Raising a lower bound one Pauli string at a time: 8 electrons in 8 orbitals of methyl vinyl ketone with its C3–O bond stretched to 1.95 Å

Methyl vinyl ketone (C₄H₆O, SMILES C=CC(C)=O, with its heavy atoms numbered from the left), with its C3–O bond stretched from 1.21 to 1.95 Å. Its heavy atoms lie in the xy plane. Bond lengths in Å: C1–C2 1.33; C2–C3 1.48. We keep 8 electrons in 8 localized RHF/6-31G orbitals, and freeze the other 30. Filled in the mean field: 1 = σ(C2–C3), 2 = p(O), 3 = πz(C1–C2), 4 = σ(C3–O). Empty: 5 = σ*(C3–O), 6 = pz(C3), 7 = πz*(C1–C2), 8 = σ*(C2–C3).

We keep only the states in which each of the orbital pairs (1, 8), (3, 7) and (4, 5) holds one up and one down electron. Orbital 2 stays full. Orbital 6 stays empty. Each electron is then a qubit, which is 0 in the first orbital of its pair and 1 in the second. Qubits 1, 2 and 3 are the pairs' up electrons, and 4, 5 and 6 their down electrons. Leaving out states can only raise the energy, so a lower bound for these qubits is not one for the whole active space. In Pauli strings, with rounded coefficients in millihartree and without its constant or any very small terms, H is defined as the average of this sum and its image under the exchange of qubits 1 ↔ 4, 2 ↔ 5 and 3 ↔ 6:
89 X1 − 995 Z1 + 75 X2 − 359 Z2 − 191 X3 − 553 Z3 − 40 X1X2 − 10 X1Z2 + 4 Y1Y2 + 5 Z1X2 − 2 Z1Z2 − 60 X1X3 − 26 X1Z3 + 3 Y1Y3 + 154 X1X4 − 3 X1Z4 + 14 Z1Z4 − 71 X1X5 − 14 X1Z5 − 3 Z1X5 + 3 Z1Z5 − 77 X1X6 − 36 X1Z6 − 7 Z1X6 − 3 Z1Z6 − 27 X2X3 − 12 X2Z3 + 9 Z2X3 + 4 Z2Z3 + 127 X2X5 − 53 X2Z5 + 13 Z2Z5 − 27 X2X6 − 12 X2Z6 + 11 Z2X6 + 6 Z2Z6 + 146 X3X6 + 178 X3Z6 + 64 Z3Z6

E₀ is the lowest eigenvalue of this H. Its energy is linear in the moments, the expectation values of Pauli strings. As H is real, we can take the state to be real, so that strings with an odd number of Y's have moment zero. We also average the state over the exchange, so that a string and its image have the same moment. Minimizing ⟨H⟩ over all values of the moments that meet a chosen set of necessary conditions is a semidefinite program, and gives a lower bound (the moment or sum-of-squares hierarchy, or bootstrap).

The conditions that we impose are:
- Box bounds: every moment is within ±1.
- The square O†O has ⟨O†O⟩ ≥ 0 for every real combination O of the operators in a chosen basis, so that their moment matrix ⟨A†B⟩ is positive semidefinite. The basis can hold 1 and any string on one or two qubits, times i if it has an odd number of Y's. Products follow from X² = Y² = Z² = 1, XY = iZ, YZ = iX and ZX = iY. A moment enters the program when it first appears in H or in a condition, so a larger basis can bring new unknowns. So we test a candidate on the known part of its matrix, leaving out the operators whose products with it are new moments.

This H is small enough to diagonalize, so we do that first. To make a trial state, we take the main kets of the exact lowest state, and optimize and round their amplitudes. This trial state, which we don't normalize, gives an upper bound. Its kets give the qubits in order, with Z = 1 on 0 and Z = −1 on 1.
ψ = 500|000000⟩ − 88|010010⟩ − 71|001001⟩ − 37|100100⟩ − 22|001000⟩ − 22|000001⟩ + 12|011011⟩ + 11|010100⟩ + 11|001100⟩ + 11|100010⟩ + 11|100001⟩ + 8|010000⟩ + 8|000010⟩ + 7|101000⟩ + 7|110110⟩ + 7|000101⟩ + 6|011000⟩ + 6|101101⟩ + 6|000011⟩ + 5|001010⟩ + 5|010001⟩ + 3|110000⟩ + 3|000110⟩ + 3|101001⟩ + 3|001101⟩ + 2|101100⟩ + 2|011010⟩ − 2|011110⟩ + 2|100101⟩ + 2|010011⟩ − 2|110011⟩ − |011101⟩
Its energy is U ≈ −1867.673, and its correlation energy, counted from its first ket, is 60. By the gap we mean U minus the lower bound, and by a gain or loss a rise or fall of the lower bound. We also use E₀ to judge our progress and decide when to stop.

We start with these operators in the basis:
Basis: 1, X1, iY1, Z1, X2, iY2, Z2, X3, iY3, Z3, X4, iY4, Z4, X5, iY5, Z5, X6, iY6, Z6
The bound is then −1884.75.

At each step we look for single operators or small groups that would rule out the current minimizer, and shortlist them, mainly by cheap estimates that use ψ. We try each candidate by solving again, and keep the one that raises the bound most per operator. Those that we show or work through are picked afterwards: the winner, and a sample that favours large gains and violations. Choices are made before rounding, and ties or very near ties are broken arbitrarily. Gains, losses and computed bounds follow from the rounded gaps, so a very small gain or loss shows as zero. Moments, matrix entries, weights and other diagnostics are each rounded from unrounded values, so they can disagree in the last digits, or show as zero when small. Numbers are computed in floating point unless they are called proved. Proved bounds are rounded outwards, and the windows between them come from the printed numbers, as do percentages. By the minimizer we mean the optimal moments, taken near their analytic centre if they aren't unique.

The dual solution is a certificate: it writes ⟨H⟩ as the bound plus nonnegative terms, such as weighted squares. A term's slack is its value in ψ, so the slacks add up to the gap and show where the bound, or ψ, falls short. In a tight certificate, an operator's square can therefore have a large weight only if the operator nearly annihilates ψ. A certificate's split into squares isn't unique, so squares that we quote in different places can come from different splits. If a square averages to −v at the minimizer, forcing it up to zero should raise the bound by about kv²/2, where k is its stiffness. A new operator often gains more than that, since it allows other squares too. One extra solve gives the stiffness of every square: 1/k = gᵀ(∇²Φ)⁻¹g, where g is the gradient of that average with respect to the independent moments, and Φ = −μ Σ log det is the interior-point solver's barrier, summed over the blocks and scalar inequalities, at the central path's point with μ = gap/200.

Step 1. The gap is 17.08. We try 29 candidates, and show 12.
Terms with most slack, taking at most one from each block: the square of X3 + X6 + 0.68 Z3 − 1.19 + … with weight 68 has 10.5.
(a) The minimizer has ⟨Z3Z6⟩ = 0.65 (0.99 in ψ), ⟨Z3⟩ = 0.91, ⟨X3X6⟩ = −0.41 and ⟨Y3Y6⟩ = 0.41. For O = Z3 + Z6 + 0.7 iX3Y6 − 1.6,
⟨O†O⟩ = 5.05 + 2⟨Z3Z6⟩ − 1.4⟨Y3Y6⟩ − 6.4⟨Z3⟩ + 1.4⟨X3X6⟩ = 5.05 + 1.30 − 0.57 − 5.82 − 0.57 = −0.61, against 0.14 in ψ.
Adding iX3Y6 would bring in 4 new moments, and give the enlarged matrix the lowest eigenvalue −0.21, whose eigenvector's square has stiffness 510, which suggests a gain of 11. It gains 12.45.
(b) The minimizer has ⟨Z2Z3⟩ = 0.965 (0.90 in ψ). For O = Z6 − 0.9 Z5 + 0.4 iY3X6,
⟨O†O⟩ = 1.97 − 1.8⟨Z2Z3⟩ − 0.8⟨Y3Y6⟩ = 1.970 − 1.737 − 0.328 = −0.095, against 0.13 in ψ.
Adding iY3X6 would bring in 4 new moments, and give eigenvalue −0.21 and stiffness 510, so we expect 11. It gains 12.45.
Gains from other candidates: iZ1Y4 → 0.91; iX2Y5 → 3.40; iY2Z5 → 3.39; Z2X5 → 3.38; Z2X5 and iZ2Y5 → 3.50; X3X6 → 12.15; X3Z6 → 12.15; Z3X6 → 12.15; iZ3Y6 → 10.88; Z3Z6 → 5.10.
We keep iX3Y6. The new certificate has iX3Y6 in the square of X3 + 0.94 iY3 + 0.47 Z6 + 0.23 iX3Y6 − 0.82 + …, with weight 147, and its cross terms with iX3Y6 supply 33 of the coefficient 146 of ⟨X3X6⟩ in ⟨H⟩.

Step 2. The gap is 4.63. We try 29 candidates, and show 11.
Terms with most slack: the square of X2 + X5 + 0.68 iY2 + 0.98 + … with weight 27 has 3.0.
(a) The minimizer has ⟨Z2Z5⟩ = 0.70 (1.00 in ψ), ⟨Z2⟩ = 0.92, ⟨X2X5⟩ = −0.38 and ⟨Y2Y5⟩ = 0.39. For O = Z2 + Z5 + 0.7 iX2Y5 − 1.7,
⟨O†O⟩ = 5.38 + 2⟨Z2Z5⟩ − 1.4⟨Y2Y5⟩ − 6.8⟨Z2⟩ + 1.4⟨X2X5⟩ = 5.38 + 1.40 − 0.55 − 6.26 − 0.53 = −0.56, against 0.040 in ψ.
Adding iX2Y5 would bring in 5 new moments, and give eigenvalue −0.18 and stiffness 460, so we expect 7.5, except that a gain can't exceed the gap. It gains 3.40.
(b) The minimizer has ⟨Z1Z2⟩ = 0.975 (0.93 in ψ). For O = Z5 − 0.9 Z4 + 0.4 iY2X5,
⟨O†O⟩ = 1.97 − 1.8⟨Z1Z2⟩ − 0.8⟨Y2Y5⟩ = 1.970 − 1.755 − 0.312 = −0.097, against 0.030 in ψ.
Adding iY2X5 would bring in 5 new moments, and give eigenvalue −0.18 and stiffness 460, so we expect 7.5, except that a gain can't exceed the gap. It gains 3.40.
Gains from other candidates: iZ1Y2, iY2Z4 and iY2Z5 → 3.48; iY1X4 → 0.85; Z1X4 → 0.96; iZ1Y5, iZ2Y5 and iZ4Y5 → 3.48; X2Z5 → 3.35; Y2Y5 → 3.37; iY2Z5 → 3.35; Z2X5 → 3.35; iZ2Y5 → 3.35.
We keep iX2Y5. The new certificate has iX2Y5 in the square of X2 + 0.94 iY2 − 0.19 iX2Y5 + 0.55 + …, with weight 92.

Step 3. The gap is 1.226. We try 29 candidates, and show 11.
Terms with most slack: the square of Z1 + Z4 − 0.33 X1 − 2.24 + … with weight 7.3 has 0.72.
The minimizer has ⟨Z1Z4⟩ = 0.938 (1.00 in ψ), ⟨Z1⟩ = 0.984, ⟨X1X4⟩ = −0.16 and ⟨Y1Y4⟩ = 0.16. For O = iY1 + 0.5 X1 − 0.5 iY1Z4 + 0.2 X4,
⟨O†O⟩ = 1.54 − 2⟨Z1⟩ + 0.5⟨Z1Z4⟩ + 0.2⟨X1X4⟩ − 0.2⟨Y1Y4⟩ = 1.540 − 1.968 + 0.469 − 0.032 − 0.032 = −0.023, against 0.0053 in ψ.
Adding iY1Z4 would bring in 6 new moments, and give eigenvalue −0.018 and stiffness 19000, so we expect 3.1, except that a gain can't exceed the gap. It gains 0.846.
Gains from other candidates: X1X4 → 0.678; iX1Y4 → 0.711; X1Z4 → 0.817; X1Z4 and iY1Z4 → 0.854; Z1X4 → 0.813; Z1X4 and iZ1Y4 → 0.854; iZ1Y4 → 0.846; Z1Z4 → 0.443; X1Z5 and iY1Z5 → 0.100; Z2X4 and iZ2Y4 → 0.100.
We keep iY1Z4. The new certificate has iY1Z4 in the square of X4 + 0.97 iY4 − 0.13 iY1Z4 + 0.13 X1 + …, with weight 470.

Step 4. The gap is 0.380. We try 29 candidates, and show 7.
add | lowest eigenvector of the enlarged matrix | eigenvalue −v | eigenvector's square in ψ | k | kv²/2 | gain
Z1Z3 | 0.5 Z3 + 0.5 Z1 − 0.5 Z1Z3 − 0.5 + … | −0.0074 | 0.0015 | 820 | 0.022 | 0.010
iZ1Y4 | 0.6 X1 − 0.6 X4 + 0.4 iY1Z4 − 0.4 iZ1Y4 + … | −0.00054 | 0.00031 | 41000 | 0.006 | 0.007
iY1Z5 | 0.5 X1 − 0.5 X5 + 0.5 iY1 − 0.05 iY1Z5 + … | −0.00034 | 0.00038 | 320000 | 0.018 | 0.059
Z1Z5 | 0.5 Z1 + 0.5 Z5 − 0.5 Z1Z5 − 0.5 + … | −0.0027 | 0.0026 | 1000 | 0.004 | 0.003
iZ2Y4 | 0.5 iY4 − 0.5 X2 + 0.5 X4 − 0.05 iZ2Y4 + … | −0.00033 | 0.00032 | 390000 | 0.021 | 0.065
iY2Z5 | 0.7 iY2 + 0.5 X2 + 0.4 X5 − 0.3 iY2Z5 + … | −0.00093 | 0.00028 | 82000 | 0.035 | 0.040
Z2X5 | 0.6 iY2 − 0.5 X5 − 0.4 iY5 + 0.3 Z2X5 + … | −0.00049 | 0.00028 | 170000 | 0.020 | 0.055
We keep iZ2Y4.

Step 5. The gap is 0.315. We try 31 candidates, and show 7.
add | eigenvector | −v | in ψ | k | kv²/2 | gain
Z1Z3 | 0.5 Z3 + 0.5 Z1 − 0.5 Z1Z3 − 0.5 + … | −0.0076 | 0.0015 | 980 | 0.028 | 0.010
iZ1Y6 | 0.7 iY6 + 0.5 X6 − 0.3 X1 − 0.2 iZ1Y6 + … | −0.0012 | 0.00093 | 15000 | 0.011 | 0.013
iZ2Y5 | 0.5 iY5 − 0.5 iZ2Y5 + 0.5 iY4 + 0.4 X4 + … | −0.0044 | 0.00060 | 700 | 0.007 | 0.025
Z3Z4 | 0.5 Z3 − 0.5 Z3Z4 + 0.5 Z4 − 0.5 + … | −0.0044 | 0.0026 | 1100 | 0.011 | 0.006
X3Z6, iY3Z6 | 0.5 X3Z6 + 0.5 iY3Z6 − 0.5 X3 − 0.5 iY3 + … | −0.0018 | 0.00008 | 26000 | 0.042 | 0.056
Y3Y6 | 0.4 X6 + 0.4 Y3Y6 + 0.3 iY6 − 0.5 + … | −0.00056 | 0.00019 | 83000 | 0.013 | 0.035
Z4Z6 | 0.5 Z6 + 0.5 Z4 − 0.5 Z4Z6 − 0.5 + … | −0.0076 | 0.0015 | 980 | 0.028 | 0.010
We keep Y3Y6. The new certificate has Y3Y6 in the square of X6 + 0.92 iY6 + 0.64 Y3Y6 − 1.49 + …, with weight 25.

Step 6. The gap is 0.280. We try 29 candidates, and show 7.
Terms with most slack: the square of X4 + 0.96 iY4 + 0.17 X1 + 0.15 iY1 + … with weight 477 has 0.12.
add | eigenvector | −v | in ψ | k | kv²/2 | gain
Z1Z3 | 0.5 Z3 + 0.5 Z1 − 0.5 Z1Z3 − 0.5 + … | −0.0051 | 0.0015 | 500 | 0.007 | 0.004
iZ3Y6 | 0.7 iY6 + 0.5 X6 + 0.4 X3 − 0.3 iZ3Y6 + … | −0.00049 | 0.00048 | 110000 | 0.013 | 0.031
iY2X4 | 0.7 Z2 − 0.3 Z3 − 0.04 iY2X4 − 0.3 + … | −0.0010 | 0.0013 | 10000 | 0.005 | 0.031
iZ2Y5 | 0.5 iZ2Y5 − 0.5 iY5 − 0.5 iY4 − 0.4 X4 + … | −0.0045 | 0.00061 | 710 | 0.007 | 0.021
Z2Z5 | 0.5 Z2 − 0.5 Z2Z5 + 0.5 Z5 − 0.5 + … | −0.0024 | 0.00037 | 9800 | 0.028 | 0.017
iY3Z6 | 0.7 iY3 + 0.5 X3 + 0.4 X6 − 0.3 iY3Z6 + … | −0.00050 | 0.00042 | 120000 | 0.015 | 0.029
Z4Z6 | 0.5 Z6 + 0.5 Z4 − 0.5 Z4Z6 − 0.5 + … | −0.0051 | 0.0015 | 500 | 0.007 | 0.004
We keep iZ3Y6.

Step 7. The gap is 0.249. We try 29 candidates, and show 8.
add | eigenvector | −v | in ψ | k | kv²/2 | gain
X1Z3, iY1Z3 | 0.5 iY1 − 0.5 iY1Z3 + 0.5 X1 − 0.5 X1Z3 + … | −0.0075 | 0.00055 | 180 | 0.005 | 0.007
iZ1Y3 | 0.5 iY3 + 0.4 X3 + 0.4 iY6 − 0.2 iZ1Y3 + … | −0.0019 | 0.0010 | 1200 | 0.002 | 0.006
Z1Z3 | 0.5 Z3 + 0.5 Z1 − 0.5 Z1Z3 − 0.5 + … | −0.0067 | 0.0015 | 180 | 0.004 | 0.002
iZ1Y6 | 0.6 iY6 + 0.5 X3 + 0.4 iY3 − 0.2 iZ1Y6 + … | −0.0018 | 0.0011 | 1200 | 0.002 | 0.006
iY2X4 | 0.6 Z2 − 0.3 Z1 − 0.04 iY2X4 − 0.4 + … | −0.00085 | 0.0012 | 10000 | 0.004 | 0.032
iY3Z4 | 0.5 iY3 + 0.4 X3 + 0.4 iY6 − 0.2 iY3Z4 + … | −0.0020 | 0.0010 | 1200 | 0.002 | 0.007
iY4X5, Y4Y5 | 0.6 Z2 + 0.3 iX2Y5 − 0.2 Z1 − 0.7 + … | −0.0013 | 0.0010 | 7400 | 0.006 | 0.032
Z4Z6 | 0.5 Z6 + 0.5 Z4 − 0.5 Z4Z6 − 0.5 + … | −0.0067 | 0.0014 | 180 | 0.004 | 0.002
We keep iY2X4.

With 7 operators added, the bound is −1867.890 and the gap is 0.217. We stop here, because little is left to gain in this way.

Putting every allowed operator into the basis would leave a gap of 0.121.

To see which of the first 6 choices still matter, we take each out of the final basis in turn:
operators | gain when added | loss if removed now
iX3Y6 | 12.45 | 0.036
iX2Y5 | 3.40 | 3.16
iY1Z4 | 0.846 | 0.787
iZ2Y4 | 0.065 | 0.053
Y3Y6 | 0.035 | 0.052
iZ3Y6 | 0.031 | 0.032

The sum-of-squares certificate for the conditions that we chose, rounded to rational numbers and verified in exact arithmetic, proves E₀ ≥ −1867.891. These are some of its main squares:
weight | operator | slack
485 | X4 + 0.97 iY4 + 0.16 X1 + 0.13 iY1 + … | 0.100
149 | X2 + 0.92 iY2 + 0.4 X5 + 0.4 + … | 0.053
106 | X3 + 0.82 iY3 + 0.66 X6 − 0.67 + … | 0.024
47 | X6 + iY6 + 0.44 Z3 − 0.71 + … | 0.013
16 | X1 + 0.86 iY1 + 0.15 iY1Z4 − 0.17 + … | 0.008
6.2 | iY5 + 0.94 X5 + 0.41 Z2 − 0.68 + … | 0.013
To see why X4 and iY4 go together, note that X4|000000⟩ = −iY4|000000⟩. So this ket of ψ is annihilated by X4 + iY4. Its square averages to 0.027 in ψ, against 1.0 for X4 alone.
Note that X2|000000⟩ = −iY2|000000⟩. So this ket of ψ is annihilated by X2 + iY2. Its square averages to 0.12 in ψ, against 1.0 for X2 alone.
Note that X3|000000⟩ = −iY3|000000⟩. So this ket of ψ is annihilated by X3 + iY3. Its square averages to 0.090 in ψ, against 1.0 for X3 alone.

With the trial state, we have proved −1867.891 ≤ E₀ ≤ −1867.673, a window of 0.218, or 0.36% of ψ's correlation energy. Our earlier diagonalization gave E₀ ≈ −1867.795, so the lower bound is off by 0.096 and the upper by 0.122.